Free energy of the four-state Potts ferromagnet on the triangular lattice with two types of bond

The infinite triangular lattice has sites A and B in each cell (x,y). With a bare letter meaning cell 0, the bonds of type 1 are the translates of A–A(0,1), A–B, A–B(0,−1) and B–B(0,1); those of type 2 are the translates of A–B(−1,0) and A–B(−1,−1). Each site has one of the colours a, b, c, d, and δᵢⱼ is 1 for equal colours and 0 otherwise. The Boltzmann weight has a factor (4/3)^δᵢⱼ for each bond of type 1 and 3^δᵢⱼ for each bond of type 2. Z sums these weights on a box of N sites with free boundaries. Bound p = lim (ln Z)/N, which is −βf per site.

Bounds are rounded outwards (lower ones down, upper ones up). Gaps and percentages come from the printed numbers.

Give the states a, b, c, d independent probabilities (10/13, 1/13, 1/13, 1/13) on every site. By Gibbs–Bogoliubov, p is at least any state's entropy plus its mean log weight, here 0.7937 + (206/169) ln(4/3) + (103/169) ln 3, so p ≥ 1.8139.

Order the sites by y, then x, then letter, and write the weight as a product of one factor W per site, which depends on that site and on a few earlier ones, its shield. Summing over the last site turns its W into a number R(shield), and so on backwards, so each site multiplies Z by between min R and max R. Moving a positive factor from some sites in one W to their translates in another leaves p unchanged, and can make R more even. Each site is numbered 0, and its shield 1, 2, … is the first k of its list, but always includes those before the semicolon, with which it interacts.
A: B(−1,0), B(0,−1), A(0,−1), B(−1,−1); B(1,−1), A(1,−1), B(−2,0)
B: A, B(0,−1); B(1,−1), B(−1,0), A(1,−1), B(2,−1), A(2,−1)
Shield states are listed up to permuting the colours.

With nothing moved, only the sites that interact with site 0 matter.
A: W = (4/3)^(δ₀₂ + δ₀₃) · 3^(δ₀₁ + δ₀₄), so R(aaaa) = 16 + 3 = 19, R(aaab) = R(abbb) = 31/3, R(aaba) = R(abaa) = 46/3, R(aabb) = R(abab) = 10, R(abba) = 115/9, R(abbc) = 79/9, R(abca) = 38/3, R(abcd) = 2×3 + 2×4/3 = 26/3, and otherwise R = 28/3.
B: W = (4/3)^(δ₀₁ + δ₀₂), so R(aa) = 16/9 + 3 = 43/9, R(ab) = 2×4/3 + 2 = 14/3.
Hence 26/3 × 14/3 ≤ e^(2p) ≤ 19 × 43/9, and 1.849 ≤ p ≤ 2.255.

At k = 2, move factors from 3,4 of A to 0,1 of A; 1,4 of A to 0,2 of B and 1,2 of B to 0,2 of A.
A: W = (4/3)^(δ₀₂ + δ₀₃) · 3^(δ₀₁ + δ₀₄) · (7/6)^(δ₀₁ − δ₃₄) · (3/5)^δ₁₄ · (13/12)^δ₀₂, so R(aaaa) = 52/5 + 3×18/35 = 418/35, R(aaab) = 317/27, R(aaba) = 111/10, R(aabb) = 199/21, R(aabc) = 187/18, R(abaa) = 314/35, R(abab) = 11, R(abac) = 91/9, R(abba) = 779/90, R(abbb) = 29/3, R(abbc) = 509/54, R(abca) = 257/30, R(abcb) = 61/6, R(abcc) = 3 + 26/21 + 24/7 + 6/7 = 179/21, R(abcd) = 167/18.
B: W = (4/3)^(δ₀₁ + δ₀₂) · (5/3)^δ₀₂ · (12/13)^δ₁₂, so R(aa) = 320/117 + 3×12/13 = 644/117, R(ab) = 4/3 + 20/9 + 2 = 50/9.
Hence 179/21 × 644/117 ≤ e^(2p) ≤ 418/35 × 50/9, and 1.924 ≤ p ≤ 2.098.

At k = 4, move factors from 3,4 of A to 0,1 of A; 1,2 of A to 0,3 of B; 1,4 of A to 0,2 of B; 2,4 of A to 0,4 of B; 1,2 of B to 0,2 of A and 2,4 of B to 3,0 of B.
A: W = (4/3)^(δ₀₂ + δ₀₃) · 3^(δ₀₁ + δ₀₄) · (12/11)^(δ₀₁ − δ₃₄) · (8/9)^δ₁₂ · (7/11)^δ₁₄ · (7/8)^δ₂₄ · (14/13)^δ₀₂, so R(aaaa) = 9.889, R(aaab) = 5.5695 + 2.6667 + 2×0.8889 ≈ 10.01, R(aaba) = 6.978 + 0.660 + 2×0.495 = 8.628, R(aabb) = 8.718, R(aabc) = 8.918, R(abaa) = 9.641, R(abab) = 9.337, R(abac) = 9.800, R(abba) = 8.739, R(abbb) = 8.836, R(abbc) = 9.187, R(abca) = 8.647, R(abcb) = 8.675, R(abcc) = 8.900, R(abcd) = 9.042.
B: W = (4/3)^(δ₀₁ + δ₀₂) · (9/8)^δ₀₃ · (11/7)^δ₀₂ · (8/7)^δ₀₄ · (13/14)^δ₁₂ · (24/23)^(δ₀₃ − δ₂₄), so R(aaaa) = 3.335 + 3×0.890 = 6.005, R(aaab) = 5.964, R(aaba) = 5.666, R(aabb) = 5.697, R(aabc) = 5.674, R(abaa) = 5.884, R(abab) = 5.711, R(abac) = 5.803, R(abba) = 5.983, R(abbb) = 5.888, R(abbc) = 5.936, R(abca) = 5.793, R(abcb) = 1.278 + 2.295 + 1.125 + 0.958 = 5.656, R(abcc) = 5.770, R(abcd) = 5.745.
Hence, rounding outwards, 8.627 × 5.655 ≤ e^(2p) ≤ 10.02 × 6.005, and 1.943 ≤ p ≤ 2.049.

Next, arbitrary moved factors are optimized for each side separately, the lower one by a local search. The upper bound is then the Markov entropy decomposition, which replaces the entropy per site by that of a site given its shield. Gaps are relative to Δ = p − 1.8048, the gain over uniformly random states, which is 0.182 at the midpoint of the best bounds.
k | shield states | p ≥ | p ≤ | gap/Δ | time
2 | 17 | 1.934 | 2.057 | 68% | 0.2 s
3 | 20 | 1.943 | 2.050 | 59% | 0.2 s
4 | 30 | 1.964 | 2.017 | 29% | 0.2 s
5 | 102 | 1.981 | 1.993 | 6.6% | 0.3 s
6 | 374 | 1.9825 | 1.9906 | 4.5% | 0.8 s
7 | 1,430 | 1.9839 | 1.9889 | 2.7% | 2 s

Adding B(1,−1) for A and A(1,−1) for B at k = 5 divides the gap by 4.4, while adding B(1,−1) for B at k = 3 removes 13% of it. The Bethe approximation, 1.9518, lies 18% of Δ below the best lower bound. At k = 6, the upper bound is 2.255 with nothing moved, no better with one-site factors, 1.9996 with pairs, 1.9919 with triples and 1.9906 with four-site factors, as with all factors.

The local distribution that attains the k = 7 upper bound has, uncertified, ⟨δᵢⱼ⟩ = 0.412 on type 1 and ⟨δᵢⱼ⟩ = 0.574 on type 2, against 0.609 and 0.609 in the product state. With the weight 3^(δᵢⱼ) changed to w^(δᵢⱼ), w = 12/5 gives p ≤ 1.8692 and w = 15/4 gives p ≤ 2.1254. As p is convex in ln w, with slope ⟨δᵢⱼ⟩ on type 2, chords to p ≥ 1.9839 prove 0.51 ≤ ⟨δᵢⱼ⟩ ≤ 0.64, averaged over bonds of type 2.